The N2–N3 π bond order in sydnone from density matrices under an energy cap

Sydnone, C₂H₂N₂O₂, is the planar ring O–N–NH–CH–C(O), numbered 1 to 5 in that order, with O6 on C5. The ring atoms lie on a circle in the yz plane, with z pointing from its centre to O1 and numbers increasing from +z towards +y, and outside bonds are radial. It has O1–N2 = 1.35, N2–N3 = 1.29, N3–C4 = 1.34, C4–C5 = 1.45, C5–O1 = 1.41, C5–O6 = 1.20, N–H = 1.01 and C–H = 1.09 Å. Ĥ is the Coulomb Hamiltonian of 8 π electrons (36 more are frozen) in 6 orbitals: π₁² π₂² π₃² π₄² of Hartree–Fock (RHF) in cc-pVDZ, and the 2 virtual π combinations closest to the STO-3G space. Its rounded integrals define a finite-basis problem, not the continuum one. Energies are in mEh, with totals counted from E(RHF) = −335.411 Eh. The Fock levels are π₁ −725 (32% on O1), π₂ −573 (38% on N3), π₃ −521 (41% on O6), π₄ −320 (42% on C4), π₅ 133 (35% on N2) and π₆ 311 (52% on C5). Percentages are uncertified weights of orbitals on atoms and, below, of vectors in excitations i → a of the RHF determinant (only the largest are listed).

ψ is the lowest of 105 ¹A′ states (in Cs), and A is the N2–N3 π bond order, ½(u†v + v†u) summed over spin, for their atomic p_x orbitals u and v. Operators are projected on these states. Atomic orbitals are the valence STO-3G functions, projected on the active orbitals and Löwdin-orthogonalized. Enclose ⟨A⟩ in ψ by semidefinite programs over the 372 elements of the one- and two-electron density matrices, given the electron number N, the spin S and an upper bound U on the energy. Bounds are rounded outwards. Widths are taken from the printed bounds; other table entries, intermediate steps and diagnostics use unrounded values.

The one-electron matrix of A has the rounded eigenvalues −0.5, 0 (×4), 0.5. Filling the unrounded ones from either end with 4 pairs gives A₋ = −1 ≤ A ≤ A₊ = 1. Shell by shell, RHF gives 2×0.2448 (π₁) + 2×0.1257 (π₂) − 2×0.0441 (π₃) + 2×0.0094 (π₄) ≈ 0.672. Every state has ⟨O†O⟩ ≥ 0 for O ~ aa (D), a†a† (Q) and a†a (G), and ⟨O†O + OO†⟩ ≥ 0 for aaa (T1) and a†aa (T2). For O ~ a†a that keep its spin and spatial symmetry, the eigenstate ψ also obeys 15 Brillouin equations ⟨[Ĥ, O]⟩ = 0 (B) and, being the lowest, stability, ⟨[O†, [Ĥ, O]]⟩ ≥ 0 (St). So ⟨A⟩ lies between the extremes of A over all density matrices that pass these tests and have ⟨Ĥ⟩ ≤ U; no gap is needed. With U = −62.80, from full CI, verified dual solutions give these intervals, whose widths are in units of 0.0680, the distance from RHF's 0.6716 to the uncertified true 0.6036:
conditions | largest block | seconds | energy ≥ | ⟨A⟩ | width
D and occupations ≤ 2 | 21 | 0.092 | −2771 | [A₋, A₊] | 29
DQ | 21 | 0.17 | −94 | [0.36, 0.78] | 6.2
DQG | 36 | 0.34 | −66.9 | [0.53, 0.67] | 2.1
DQG + B | 36 | 0.37 | −66.9 | [0.553, 0.637] | 1.2
DQG + T1 + T2 | 216 | 7.9 | −62.842 | [0.596, 0.611] | 0.22
DQG + T1 + T2 + B | 216 | 7.9 | −62.842 | [0.5993, 0.6077] | 0.12

B removes 40% of the DQG width. It cannot raise the energy bound, since the relaxed set is closed under orbital rotations. T1 and T2 take the distance from that bound to U from 4.1 to 0.042, for which a square-root law predicts a width of 0.14×√(0.042/4.1) ≈ 0.014; it is 0.015. Keeping occupations between 0 and 2, DQG + B gives [0.53, 0.65] without D, [0.37, 0.68] without Q and [0.40, 0.69] without G.

On states of this N and S, with the squares O†O sorted by O's spin, the DQG certificates read, with rounded multipliers, A − 0.53 ⪰ 0.00901(U − Ĥ) + squares, whose mean in ψ includes 40% from singlet G, 25% from singlet Q and 18% from triplet G; and 0.67 − A ⪰ 0.00820(U − Ĥ) + squares, whose mean in ψ includes 31% from singlet G, 29% from singlet Q and 22% from triplet G. DQG's extreme one-electron density matrices (uncertified) differ most in:
element | of A | at the minimum | in ψ | at the maximum
π₄–π₅ | 0.15 | −0.070 | −0.023 | 0.055
π₂–π₅ | 0.123 | −0.091 | −0.034 | 0.022
π₅ | −0.325 | 0.187 | 0.119 | 0.094
π₃–π₅ | 0.12 | −0.016 | 0.014 | 0.060
The minimum has |⟨[Ĥ, O]⟩| = 57 for the rotation of π₄ into π₅, and a violated doublet T2 condition, led by a†(π₅) a(π₆) a(π₄). The maximum has |⟨[Ĥ, O]⟩| = 64 for the rotation of π₄ into π₅, and a violated doublet T2 condition, led by a†(π₅) a(π₅) a(π₄).

Looser caps give these intervals, beside the extremes over genuine states under the same cap:
cap U | all ¹A′ states (uncertified) | DQG | DQG + B | DQG + B + St
none | – | [A₋, A₊] | [−0.98, 0.98] | [−0.09, 0.82]
0 (RHF) | [0.29, 0.85] | [0.26, 0.86] | [0.34, 0.72] | [0.34, 0.71]
−60.7 (CISD) | [0.55, 0.65] | [0.51, 0.69] | [0.54, 0.65] | [0.54, 0.65]
−62.80 (full CI) | [0.6009, 0.6063] | [0.53, 0.67] | [0.553, 0.637] | [0.553, 0.637]

Under the RHF cap, DQG + B gives a narrower interval than perfect knowledge of which density matrices belong to states would. With no cap, B and St leave 46% of DQG's interval, and B alone 98%. The RHF value, 0.67164, is first excluded by DQG, and DQG + T1 + T2 + B proves that correlation in this space lowers ⟨A⟩ by 0.0639 to 0.0724.